Bounds on the lowest ²Σu⁺ and ⁴Σu⁺ levels of BeH₂³⁺ (line, R = 0.8 bohr)

Three electrons move in the continuum around fixed nuclei: H(1), Be and H(2) lie on a line in that order, with spacing R, where R = 0.8. In atomic units Ĥ = h₁ + h₂ + h₃ + 1/r₁₂ + 1/r₁₃ + 1/r₂₃, with h = −∇²/2 − 1/r_H(1) − 4/r_Be − 1/r_H(2). Energies omit the nuclear repulsion, 2·4/0.8 + 1/1.6 = 10.625. The point group is D∞h, of whose rotations about the z axis only multiples of 45° are used to sort the states. In each of the sectors ²Σu⁺ (transforming like z) and ⁴Σu⁺, the levels are E₀ ≤ E₁ ≤ …, with each multiplet counted once. Enclose E₀.

Bounds are rounded outwards (lower ones and ρ down, upper ones up). Percentage gaps come from the printed numbers.

The simplest bound unites the centres. With the hydrogen-like g_A = −∇²/2 − 6/r_A, h = (1/6)g_H(1) + (2/3)g_Be + (1/6)g_H(2), so dropping the repulsion and filling each g's shells gives at least −40.5 for doublets (1s² 2s) and −27 for quartets (1s 2s 2p). The states of h below −0.92 are counted by the eigenvalues above 1 of its Birman–Schwinger kernel. Expanding that in 1950 Sturmians, with a bound on the rest, shows that eigenvalue number 31 is at most 0.906, so there are only 30: 6×σg + 4×σu + 4×πu + 2×πg + 2×δg + δu + φu. Gaussian orbitals |i⟩ approximate those, and 3×σg + 2×πu + 2×σu + πg + δg more allow for correlation. Bounds on their residuals prove h ≥ Σ eᵢ|i⟩⟨i| − 0.92(1 − P), where P projects on all 43. These are the main ones used below, with their radius about the centre of charge, their mean inverse distance from each kind of centre (which shows where they sit) and their e:

orbital | √⟨r²⟩ | ⟨1/r_H(1)⟩ | ⟨1/r_Be⟩ | e
1σg | 0.429 | 1.26 | 4.01 | −10.500
1σu | 1.01 | 1.41 | 1.27 | −4.492
2σg | 1.30 | 1.00 | 1.32 | −3.710
1πu | 1.11 | 0.89 | 1.20 | −3.686
3σg | 1.7 | 0.83 | 0.72 | −2.207
1πg | 1.9 | 0.66 | 0.65 | −2.004
2σu | 2.4 | 0.60 | 0.60 | −1.942
1δg | 2.0 | 0.55 | 0.61 | −1.866
4σg | 2.7 | 0.48 | 0.60 | −1.741
5σg | 3.6 | 0.42 | 0.39 | −1.198
3σu | 3.0 | 0.41 | 0.40 | −1.162
4σu | 4.2 | 0.34 | 0.35 | −1.094

Without repulsion a configuration has its bare energy, the sum of its e. Bazley's projection restores part of the repulsion: by Cauchy–Schwarz, 1/r₁₂ is at least the operator that is (Q r₁₂ Q)⁻¹ on a set Q of orbital pairs and 0 elsewhere. One use of it is to split Ĥ into pairs, as half the sum of hᵢ + hⱼ + 2/rᵢⱼ. Each term is then above −12.975 (³Σu⁺) as a triplet and −16.777 (¹Σg⁺) as a singlet. That gives (3/4)(−12.975 − 16.777) ≥ −22.314 for doublets, which have on average 3/2 pairs of each kind, and (3/2)(−12.975) ≥ −19.463 for quartets, whose three pairs are all triplets. With the three projected repulsions kept together, a state with an electron outside P is only known to lie above the other two electrons' bound plus that electron's −0.92. That is a ceiling on the bounds, at −18.795 − 0.92 = −19.715 for doublets and −13.946 − 0.92 = −14.866 for quartets. With all pairs in Q, the sectors with the lowest bounds are:

sector | lowest configuration | bare | configurations | E₀ ≥
²Σu⁺ | (1σg)² 1σu | −10.500 − 10.500 − 4.492 = −25.492 | 1454 | −21.217
²Σg⁺ | (1σg)² 2σg | −10.500 − 10.500 − 3.710 = −24.710 | 1536 | −20.783
²Πu | (1σg)² 1πu | −10.500 − 10.500 − 3.686 = −24.686 | 2267 | −20.593
²Πg | (1σg)² 1πg | −10.500 − 10.500 − 2.004 = −23.004 | 2115 | ceiling
²Δg | (1σg)² 1δg | −10.500 − 10.500 − 1.866 = −22.866 | 1712 | ceiling
⁴Σu⁺ | 1σg 1σu 2σg | −10.500 − 4.492 − 3.710 = −18.702 | 638 | −16.209
⁴Πg | 1σg 1σu 1πu | −10.500 − 4.492 − 3.686 = −18.678 | 1020 | −15.944
⁴Πu | 1σg 2σg 1πu | −10.500 − 3.710 − 3.686 = −17.896 | 1050 | −15.475
⁴Σg⁻ | 1σg (1πu)² | −10.500 − 3.686 − 3.686 = −17.872 | 534 | −15.246
⁴Σg⁺ | 1σg 1σu 2σu | −10.500 − 4.492 − 1.942 = −16.934 | 627 | −14.968

The next bare energies in ²Σu⁺ are (1σg)² 2σu at −22.942, (1σg)² 3σu at −22.162 and (1σg)² 4σu at −22.094. The next bare energies in ⁴Σu⁺ are 1σg 1σu 3σg at −17.199, 1σg 1σu 4σg at −16.733 and 1σg 1σu 5σg at −16.190. With Q limited to pairs of the lowest orbitals (38 s in all), the ceiling and the first two levels' bounds are:

orbitals | ²Σu⁺ ceiling | E₀ ≥ | E₁ ≥ | ⁴Σu⁺ ceiling | E₀ ≥ | E₁ ≥
2 | −20.071 | −21.721 | −21.094 | −15.131 | −17.770 | −16.267
3 | −19.995 | −21.632 | −21.018 | −15.107 | −16.401 | −16.251
5 | −19.990 | −21.625 | −21.013 | −14.963 | −16.401 | −16.251
8 | −19.989 | −21.616 | −21.012 | −14.960 | −16.395 | −15.782
13 | −19.983 | −21.581 | −20.226 | −14.937 | −16.363 | −15.759
18 | −19.967 | −21.563 | −20.142 | −14.935 | −16.344 | −15.116
30 | −19.957 | −21.544 | −20.030 | −14.927 | −16.329 | −15.107
35 | −19.888 | −21.428 | −19.942 | −14.896 | −16.266 | −15.064
43 | −19.715 | −21.217 | −19.758 | −14.866 | −16.209 | −15.024

For a normalized ψ of K symmetrized correlated Gaussians, λ = ⟨Ĥ⟩ is an upper bound and r = (Ĥ − λ)ψ is the residual. If λ < ρ ≤ E₁, then (Ĥ − E₀)(Ĥ − ρ) ≥ 0, which gives Temple's E₀ ≥ λ − ‖r‖²/(ρ − λ). Even with half its kinetic energy, h is certified to stay above −19.1. So with T the electrons' kinetic energy and any s > 0, Ĥ + c ≥ (T + s)/2 for c = 57.3 + s/2. Dividing the product by Ĥ + c discounts the residual's short wavelengths, and gives the weighted bound E₀ ≥ λ − μ(ρ + c)/(ρ − λ) for a certified μ ≥ 2⟨r|(T + s)⁻¹|r⟩. Both norms are rounded up far enough to cover the rounding of λ.

²Σu⁺ has ρ = −19.758, s = 20 and c = 67.3:

K | λ | ‖r‖² | μ | Temple's bound | weighted bound | seconds
2 | −20.516 | 120 | 0.718 | −178.9 | −65.550 | 0.2
4 | −20.818 | 83.8 | 0.312 | −99.9 | −34.812 | 0.4
8 | −20.943 | 46.2 | 0.117 | −60.0 | −25.638 | 1.0
16 | −20.997 | 36.7 | 0.0491 | −50.7 | −22.882 | 2.2
32 | −21.023 | 16.5 | 0.0126 | −34.1 | −21.497 | 6.2
64 | −21.028 | 9.60 | 0.00292 | −28.59 | −21.138 | 22
128 | −21.0292 | 5.35 | 0.000515 | −25.24 | −21.0485 | 88

In the last row ρ − λ = 1.2712, so the weighted bound subtracts 0.000515·47.542/1.2712 ≤ 0.0193.

⁴Σu⁺ has ρ = −15.024, s = 20 and c = 67.3:

K | λ | ‖r‖² | μ | Temple's bound | weighted bound | seconds
2 | −15.776 | 82.6 | 0.522 | −125.7 | −52.064 | 0.2
4 | −16.012 | 56.0 | 0.190 | −72.7 | −26.066 | 0.5
8 | −16.116 | 42.7 | 0.0897 | −55.3 | −20.411 | 1.1
16 | −16.164 | 24.3 | 0.0283 | −37.5 | −17.462 | 2.5
32 | −16.178 | 12.6 | 0.00717 | −27.1 | −16.503 | 8.1
64 | −16.1822 | 6.59 | 0.00154 | −21.88 | −16.2518 | 25
128 | −16.1828 | 3.15 | 0.000286 | −18.91 | −16.1958 | 97

In the last row ρ − λ = 1.1588, so the weighted bound subtracts 0.000286·52.276/1.1588 ≤ 0.0130.

Here are the lower bounds together. In brackets is each one's gap to the best upper bound, relative to the ionization energy (the ion's ground energy, from a separate trial function, less this level's upper bound: −18.636 + 21.029 = 2.393 for ²Σu⁺) and the mean electron repulsion (2.355 for ⁴Σu⁺).

method | ²Σu⁺ | ⁴Σu⁺
united centres | −40.5 (814%) | −27 (459%)
bare | −25.492 (186%) | −18.702 (107%)
pairs | −22.314 (54%) | −19.463 (139%)
Bazley, 43 orbitals | −21.217 (7.8%) | −16.209 (1.1%)
Temple | −25.24 (176%) | −18.91 (116%)
weighted | −21.0485 (0.81%) | −16.1958 (0.55%)
E₀ ∈ | [−21.0485, −21.0292] | [−16.1958, −16.1828]

⁴Σu⁺ − ²Σu⁺ is in [4.8334, 4.8657], and the first row whose bound on ⁴Σu⁺ proves that order is "bare". Adding 10.625 for the centres puts ²Σu⁺ above −10.424, at least 3.673 above separated ground-state Be²⁺ + H + H⁺ (at most −(4 − 5/16)² − 1/2 ≤ −14.097, by a screened 1s² trial function). Adding 10.625 for the centres puts ⁴Σu⁺ above −5.571, at least 3.429 above separated ground-state Be³⁺ + H + H (−8 − 1/2 − 1/2 = −9). The lowest doublet is ²Σu⁺, as the same methods give ²Σg⁺ ≥ −20.783, ²Πu ≥ −20.593 and at least −19.715 in every other sector. The lowest quartet is ⁴Σu⁺, as the same methods give ⁴Πg ≥ −15.944, ⁴Πu ≥ −15.475, ⁴Σg⁻ ≥ −15.246 and at least −14.968 in every other sector. The last trial functions have these means, which are not bounds (Σ runs over the electrons or their pairs, and equivalent centres are averaged):

state | kinetic energy | r₁₂ | Σ1/rᵢⱼ | Σ1/r_H(1) | Σ1/r_Be
²Σu⁺ | 15.886 | 1.05 | 4.086 | 3.738 | 8.382
⁴Σu⁺ | 13.111 | 1.58 | 2.355 | 3.445 | 6.190